Stability against breakup of an exciton on a neutral double donor with hole mass 2 and electron mass 1

Five point charges move in continuous three-dimensional space, with H = Σ pᵢ²/2mᵢ + Σᵢ<ⱼ qᵢqⱼ/rᵢⱼ and ħ = 1. Particles 1 to 5 have charges +2, +1, −1, −1, −1 and masses ∞, 2, 1, 1, 1. E is the bottom of the spectrum. No exclusion principle is imposed, as if identical particles were bosons or all had different internal states. Labels such as 13 name groups of particles. Is there a bound state, and by how much?

All bounds are rounded outwards (lower ones down, upper ones up), with T and the required −V rounded up. Percentages come from the printed numbers and, except the first trial function's, are rounded down.

By the HVZ theorem the continuum starts at the lowest breakup into two fragments. A trial energy proves binding only against lower bounds on those. A fragment with no attraction counts as 0, and a pair with attraction −g/r and ν = 1/mᵢ + 1/mⱼ has −g²/(2ν). Triples are bounded below by a verified local energy (Barta) or by their pairs, and quadruples by a splitting into triples. Upper bounds come from Gaussians or from their own breakups. Rounded outwards:
13, 14, 15: g = 2, ν = 1, energy −2
23, 24, 25: g = 1, ν = 1.5, energy [−0.3334, −0.3333]
123, 124, 125: [−2.0039, −2.0000], not shown to be below its pair 13
134, 135, 145: [−2.9118, −2.9037], at least 45% below its pair 13
234, 235, 245: [−0.3505, −0.3483], at least 4.4% below its pair 23
1234, 1235, 1245: [−2.9494, −2.9037]
1345: [−3.1742, −3.0511]
2345: [−0.5009, −0.3483]

The breakups, up to symmetry, are:
fragments | their charges | energy
134 + 25 | 0, 0 | [−3.2452, −3.2370]
1345 + 2 | −1, +1 | [−3.1742, −3.0511]
1234 + 5 | +1, −1 | [−2.9494, −2.9037]
234 + 15 | −1, +1 | [−2.3505, −2.3483]
123 + 45 | +2, −2 | [−2.0039, −2.0000]
2345 + 1 | −2, +2 | [−0.5009, −0.3483]
345 + 12 | −3, +3 | 0
The lowest is 134 + 25.

A first trial function is exp(−Σ aᵢⱼrᵢⱼ²), with a₁₃ = a₁₄ = a₁₅ = 0.48, a₂₃ = a₂₄ = a₂₅ = 0.038 and the rest zero. Its kinetic energy is (3/2)Σaν ≈ (3/2)(3 × 0.48 × 1 + 3 × 0.038 × 1.5) ≈ 2.42. Each ⟨1/r⟩ is √(8/(πΩ)), where Ω is the pair's resistance in a network of conductances aᵢⱼ: Ω₁₂ = 9.466, Ω₁₃ = Ω₁₄ = Ω₁₅ = 1.981, Ω₂₃ = Ω₂₄ = Ω₂₅ = 10.06, Ω₃₄ = Ω₃₅ = Ω₄₅ = 3.861. The potential energy is 2 × 0.5187 − 6 × 1.134 − 3 × 0.5031 + 3 × 0.8121 ≈ −4.84. The total, about −2.42, is 25% short of −3.2452.

Sums of such Gaussians, symmetrized and with every aᵢⱼ locally optimized as a random search adds terms, under a growing cap on their widths, give in ball arithmetic the upper bounds U. Margins are relative, and rounded down.
Gaussians | U | margin below −3.2452 | below −3.2370 (no proof) | seconds
1 | −3.01 | −7.25% | −7.02% | 0.03
4 | −3.33 | 2.61% | 2.87% | 0.1
12 | −3.42 | 5.38% | 5.65% | 0.8
35 | −3.4406 | 6.02% | 6.28% | 2.4
100 | −3.4441 | 6.12% | 6.39% | 8.6
300 | −3.4445 | 6.14% | 6.41% | 49

U first passes −3.2452 with four Gaussians. The system is bound, by at least 0.199. A separate splitting of H into triples gives E ≥ −4.099, so the binding energy is at most 0.862.

In the last trial state (⟨1/r⟩ is rounded so as to raise the energy, and ⟨r⟩ is uncertified):
pairs | qᵢqⱼ | ⟨1/r⟩ | ⟨r⟩ | ⟨r⟩ of the pair alone
12 | +2 | 0.56150 | 2.15 | –
13, 14, 15 | −2 | 1.4149 | 1.19 | 0.750
23, 24, 25 | −1 | 0.59998 | 2.25 | 2.25
34, 35, 45 | +1 | 0.75918 | 1.82 | –
Its potential energy is thus V ≤ −6.8888, and its kinetic energy is found to be T ≤ 0.31352/m₂ + 1.0960/m₃ + 1.0960/m₄ + 1.0960/m₅. For other masses the same state, best dilated, gives E ≤ −V²/(4T). That proves binding if it's below each breakup whose fragments don't have opposite charges, since a 1/r tail binds any that do. For a fragment of three or more, lighter particles keep the lower bound, and ones f times as heavy at worst multiply it by f. For example:
change | T | E ≤ | those breakups ≥ | verdict
m₂ × 0.5 | 3.6016 | −3.294 | −3.162 (134 + 25) | bound
m₂ × 0.9 | 3.4622 | −3.426 | −3.234 (134 + 25) | bound
m₂ × 1.1 | 3.4306 | −3.458 | −3.256 (134 + 25) | bound
m₃ × 0.5 | 4.5408 | −2.612 | −3.246 (134 + 25) | undecided
m₃ × 0.9 | 3.5666 | −3.326 | −3.246 (134 + 25) | bound
m₃ × 1.1 | 3.3452 | −3.546 | −3.537 (134 + 25) | bound
m₃ × 2 | 2.8968 | −4.095 | −6.157 (134 + 25) | undecided
m₃, m₄ and m₅ × 0.9 | 3.8101 | −3.113 | −3.223 (134 + 25) | undecided
m₃, m₄ and m₅ × 1.1 | 3.1459 | −3.771 | −3.558 (134 + 25) | bound
m₃, m₄ and m₅ × 2 | 1.8008 | −6.588 | −6.324 (134 + 25) | bound
At the original masses it's enough that −V ≥ 6.6871 > √(4 × 3.4448 × 3.2452). The repulsions add up to at most 3.401 and can only raise thresholds, so they could all be 5.9% stronger.